Sturmian bounds for H₇⁶⁺ as a piece of the simple cubic lattice

Nuclei 1–7, each of charge 1, are fixed at (0,0,0), (0,0,1), (0,1,0), (1,0,0), (1,0,1), (1,1,1) and (2,1,1), in units of 1.5. An electron in ℝ³, at distances r₁, …, r₇ from them, has H = −½Δ − 1/r₁ − … − 1/r₇ in atomic units. We enclose its ground energy E.

Bounds are rounded outwards (lower ones down, upper ones up), and the ratios Mv/v up for E's lower bound and down for its upper one. Gaps and percentages of −E come from the printed bounds.

The point group is C₁, and no two sites are equivalent. The table gives the distances Rᵢⱼ, the potential of the other charges Zⱼ, and ⟨H⟩ (rounded up) in each nucleus's own 1s orbital. Distances, overlaps and matrices are shown rounded, but used unrounded.
site | to 1 | to 2 | to 3 | to 4 | to 5 | to 6 | to 7 | Σ Zⱼ/Rᵢⱼ | 1s energy
1 | 0 | 1.5 | 1.5 | 1.5 | 2.12 | 2.60 | 3.67 | 3.13 | −3.34
2 | 1.5 | 0 | 2.12 | 2.12 | 1.5 | 2.12 | 3.35 | 3.05 | −3.31
3 | 1.5 | 2.12 | 0 | 2.12 | 2.60 | 2.12 | 3.35 | 2.76 | −3.10
4 | 1.5 | 2.12 | 2.12 | 0 | 1.5 | 2.12 | 2.60 | 3.13 | −3.39
5 | 2.12 | 1.5 | 2.60 | 1.5 | 0 | 1.5 | 2.12 | 3.33 | −3.52
6 | 2.60 | 2.12 | 2.12 | 2.12 | 1.5 | 0 | 1.5 | 3.13 | −3.39
7 | 3.67 | 3.35 | 3.35 | 2.60 | 2.12 | 1.5 | 0 | 2.39 | −2.77
Site 5 gives E ≤ −3.52, and merging all 7 units of charge gives E ≥ −24.5.

In the inner product of −½Δ + k²/2, k/rᵢ = Σₙ Pᵢₙ/n, where Pᵢₙ projects on the n² Sturmians of shell n about site i (hydrogen orbitals, all with exponent k). So H ≥ −k²/2 exactly when K = Σ ZᵢPᵢₙ/n is at most k (Birman–Schwinger). Past shell N, replacing 1/n by 1/(N+1) raises K and gives a lower bound on E, while replacing it by 0 gives an upper bound. As Σₙ Pᵢₙ = 1, either leaves a finite matrix.

For N = 1, K ≤ 3.5 + ½Σ ZᵢPᵢ₁, and that sum's nonzero eigenvalues are those of Mᵢⱼ = S(Rᵢⱼ)Zⱼ, with the overlap S(R) = (1+kR)e^(−kR). For a positive v, the top one lies between the least and greatest (Mv)ᵢ/vᵢ (Collatz–Wielandt). At k = 4.1, S(1.5) = 0.015, S(2.12) = 0.0016 and the rest are under 0.0005. Here are M and a v:
M | 1 | 2 | 3 | 4 | 5 | 6 | 7 | v | Mv/v
1 | 1 | 0.015 | 0.015 | 0.015 | 0.002 | <0.001 | <0.001 | 1 | 1.048
2 | 0.015 | 1 | 0.002 | 0.002 | 0.015 | 0.002 | <0.001 | 1 | 1.036
3 | 0.015 | 0.002 | 1 | 0.002 | <0.001 | 0.002 | <0.001 | 1 | 1.021
4 | 0.015 | 0.002 | 0.002 | 1 | 0.015 | 0.002 | <0.001 | 1 | 1.036
5 | 0.002 | 0.015 | <0.001 | 0.015 | 1 | 0.015 | 0.002 | 1 | 1.050
6 | <0.001 | 0.002 | 0.002 | 0.002 | 0.015 | 1 | 0.015 | 1 | 1.036
7 | <0.001 | <0.001 | <0.001 | <0.001 | 0.002 | 0.015 | 1 | 1 | 1.018
So K ≤ 3.5 + 1.050/2 ≤ 4.1, and E ≥ −8.405.
For the upper bound, K ≥ Σ ZᵢPᵢ₁. At k = 1.8, S(1.5) = 0.249, S(2.12) = 0.106, S(2.60) = 0.053, S(3.35) = 0.017 and S(3.67) = 0.010. Here are M and a v:
M | 1 | 2 | 3 | 4 | 5 | 6 | 7 | v | Mv/v
1 | 1 | 0.249 | 0.249 | 0.249 | 0.106 | 0.053 | 0.010 | 8 | 1.854
2 | 0.249 | 1 | 0.106 | 0.106 | 0.249 | 0.106 | 0.017 | 8 | 1.814
3 | 0.249 | 0.106 | 1 | 0.106 | 0.053 | 0.106 | 0.017 | 6 | 1.827
4 | 0.249 | 0.106 | 0.106 | 1 | 0.249 | 0.106 | 0.053 | 8 | 1.832
5 | 0.106 | 0.249 | 0.053 | 0.249 | 1 | 0.249 | 0.106 | 9 | 1.811
6 | 0.053 | 0.106 | 0.106 | 0.106 | 0.249 | 1 | 0.249 | 7 | 1.854
7 | 0.010 | 0.017 | 0.017 | 0.053 | 0.106 | 0.249 | 1 | 4 | 1.858
So K reaches 1.811 ≥ 1.8, and E ≤ −1.62.

More shells, with k tuned, give these bounds in interval arithmetic.
N | functions | tail 7/(N+1) | lower | upper | gap/(−E) | time
1 | 7 | 7/2 | −8.09 | −1.64 | 156% | 30 ms
2 | 35 | 7/3 | −4.97 | −2.66 | 56% | 30 ms
3 | 98 | 7/4 | −4.33 | −3.48 | 21% | 30 ms
4 | 210 | 7/5 | −4.21 | −3.92 | 7.0% | 70 ms
6 | 637 | 1 | −4.163 | −4.121 | 1.0% | 0.3 s
8 | 1428 | 7/9 | −4.155 | −4.139 | 0.39% | 2.0 s
9 | 1995 | 7/10 | −4.154 | −4.142 | 0.29% | 3.8 s
From N = 6 to 9 the gap falls like N^−3.1. The upper bound passes site 5's −3.52 by N = 4. An uncertified Ritz calculation in 337 Gaussians gives −4.150.

A cut only misprices the weight beyond it. Here, uncertified, are the N = 9 trial state's weights ⟨Pᵢₙ⟩ in percent, the Gaussians' ⟨1/rᵢ⟩ = −∂E/∂Zᵢ, and the same derivative of the N = 2 lower bound.
site | n=1 | 2 | 3 | 4 | 5 | 6 | n>6 | ⟨1/rᵢ⟩ | at N=2
1 | 12.6 | 27.2 | 32.5 | 19.0 | 5.6 | 1.5 | 1.6 | 0.750 | 1.28
2 | 12.5 | 29.2 | 36.1 | 18.0 | 2.4 | 0.6 | 1.2 | 0.766 | 1.22
3 | 4.7 | 15.9 | 32.3 | 31.3 | 11.7 | 1.7 | 2.4 | 0.588 | 0.989
4 | 15.4 | 32.1 | 34.9 | 14.6 | 1.3 | 0.6 | 1.1 | 0.815 | 1.23
5 | 22.4 | 36.1 | 28.7 | 9.6 | 1.7 | 0.6 | 0.9 | 0.915 | 1.35
6 | 10.9 | 24.1 | 33.6 | 23.3 | 5.6 | 0.9 | 1.6 | 0.714 | 1.07
7 | 0.9 | 5.0 | 16.5 | 29.3 | 27.5 | 13.7 | 7.1 | 0.428 | 0.894
So ⟨−½Δ⟩ ≈ −4.150 + 0.750 + 0.766 + 0.588 + 0.815 + 0.915 + 0.714 + 0.428 ≈ 0.83. Cutting only some sites from 6 shells to 2 drops the lower bound from −4.163 to −4.360 for {7} (4.8% of −E), −4.266 for {3} (2.5%), −4.233 for {6} (1.7%), −4.228 for {1} (1.6%), −4.210 for {2} (1.1%), −4.201 for {4} (0.92%) and −4.194 for {5} (0.75%).

Multiplying every length by t, at N = 6, with the nuclear repulsion U ≥ 10.46/t:
t | E | gap/(−E) | E + U at least
0.25 | [−11.063, −11.048] | 0.14% | 30.7
0.5 | [−7.038, −7.016] | 0.31% | 13.8
0.75 | [−5.212, −5.183] | 0.56% | 8.73
1 | [−4.163, −4.121] | 1.0% | 6.29
1.25 | [−3.480, −3.420] | 1.8% | 4.88
1.5 | [−3.003, −2.919] | 2.9% | 3.97
2 | [−2.39, −2.24] | 6.7% | 2.84
E rises with t (Lieb–Simon), so each row's lower bound holds out to the next, starting from −24.5 at t = 0. That keeps E + U above hydrogen's −0.5 for all t ≤ 2.